The Ising ferromagnet in a field on a two-dimensional net with coordination 5, from its Lee–Yang zeros

The infinite net has sites A and B in each cell (r₁,r₂). The bonds are A–A(0,1), A–B, A–B(−1,0), A–B(0,−1), B–B(1,0) and their translates, where a bare letter means cell 0. Relative to all spins up, each bond of unlike spins has weight u = e^(−2βJ) = 3/4, and each down spin z = e^(−2βh) = 1/3. Bound p = lim (ln Z)/N per site.

Bounds are rounded outwards (lower ones down, upper ones up), and the table's gaps come from the printed numbers.

By Lee and Yang all zeros lie at z = e^(iθ), so p is the mean of g(x) = ½ ln(4/9 + (1/3)x) over x = 2 − 2cos θ in [0, 4], and g's derivatives alternate in sign. The cluster expansion p = Σ bₖzᵏ gives cₖ = ⟨cos kθ⟩ = −k bₖ, and then ⟨x⟩ = 2 − 2c₁, ⟨x²⟩ = 6 − 8c₁ + 2c₂, and so on.

A cell has two sites of coordination 5, five bonds, two triangles and one four-ring. Expanding the density of down spins on Weitz's tree of self-avoiding walks gives:
b₁ = u⁵, so c₁ = −243/1024
b₂ = (5/2)u⁸ − 3u¹⁰, so c₂ ≈ −0.1627
b₃ = u⁹ + 7u¹¹ − 22u¹³ + (43/3)u¹⁵, so c₃ ≈ −0.1188
b₄ = (1/2)u¹⁰ + 7u¹² + 11u¹⁴ − (485/4)u¹⁶ + (373/2)u¹⁸ − 84u²⁰, so c₄ ≈ −0.06280
b₅ = 7u¹³ + 31u¹⁵ − 66u¹⁷ − 495u¹⁹ + 1571u²¹ − 1600u²³ + (2761/5)u²⁵, so c₅ ≈ −0.01458
b₆ = (7/2)u¹⁴ + (117/2)u¹⁶ + (41/2)u¹⁸ − (1557/2)u²⁰ − (1781/2)u²² + (29605/3)u²⁴ − (36647/2)u²⁶ + (27897/2)u²⁸ − 3907u³⁰, so c₆ ≈ 0.01497
The next cₖ are about 0.0339, 0.0407, 0.0351.

For k = 0, 1, …, the moments mₖ = ⟨xᵏ⟩ begin 1, 1267/512, 1985235/262144, then about 25.4046, 89.2437, 322.093. The means of (4 − x)xᵏ begin 781/512, 609581/262144, then about 4.88766, 12.3748, 34.8820. These means, and the rules and series below, use the unrounded cₖ.

A Gauss, Radau or Lobatto rule replaces the spectrum by a few weighted nodes with the same moments up to order K, fixing none, one or both ends of x's range as nodes. The others are the roots of a polynomial that is orthogonal under the weight which vanishes at those ends. The rule integrates a Hermite interpolant of g, whose remainder has one sign, so rules with a node at 0 give lower bounds and the others upper bounds.
K = 1: Lobatto gives (781/2048) g(0) + 0.6187 g(4) ≈ −0.155 + 0.178, so p ≥ 0.023.
   Gauss gives g(1267/512), so p ≤ 0.120.
K = 2: Radau gives 0.1914 g(0) + 0.8086 g(3.060) ≈ −0.078 + 0.154, so p ≥ 0.076.
   Radau gives 0.6162 g(1.524) + 0.3838 g(4) ≈ −0.0150 + 0.1104, so p ≤ 0.096.
K = 3: Lobatto gives 0.10477 g(0) + 0.58285 g(2.1019) + 0.3124 g(4) ≈ −0.04248 + 0.03948 + 0.08987, so p ≥ 0.0868.
   Gauss, from the roots of x² − 4.5980x + 3.8052, gives 0.42783 g(1.0824) + 0.5722 g(3.516) ≈ −0.0463 + 0.1374, so p ≤ 0.0911.
K = 4: Radau, from the roots of x² − 5.159x + 5.522, gives 0.0595021 g(0) + 0.447404 g(1.5156) + 0.493094 g(3.6434) ≈ −0.02413 − 0.01156 + 0.12479, so p ≥ 0.08910.
   Radau, from the roots of x² − 3.666898x + 2.385765, gives 0.31743 g(0.84564) + 0.44463 g(2.8213) + 0.23794 g(4) ≈ −0.05075 + 0.07239 + 0.06845, so p ≤ 0.09009.

Gaps are relative to the last row's midpoint, p ≈ 0.0898.
K | p ≥ | p ≤ | gap/p
5 | 0.08963 | 0.08988 | 0.28%
6 | 0.089762 | 0.089823 | 0.068%
7 | 0.089794 | 0.089811 | 0.019%
8 | 0.0898030 | 0.0898070 | 0.0045%
9 | 0.0898051 | 0.0898062 | 0.0012%
These rules and 9 exact moments took 1 s. The cluster expansion begins with about 0.07910 + 0.009038 + 0.001467 + 0.0001938 ≈ 0.08980. Over a range of z, K = 8 gives:
z | p ≥ | p ≤
1/10 | 0.024585 | 0.024586
1/4 | 0.065091 | 0.065093
1/3 | 0.089803 | 0.089807
1/2 | 0.14482 | 0.14493
3/4 | 0.2423 | 0.2445
9/10 | 0.3062 | 0.3138

The magnetization is M = ⟨(8/9)/(4/9 + (1/3)x)⟩. That function's derivatives have the opposite signs, so the K = 9 rules swap sides and give 0.795255 ≤ M ≤ 0.795275. Using only |cₖ| ≤ 1 beyond order 9 would leave a gap of 4.9×10⁻⁶ in p, 4.5 times the one in the row K = 9.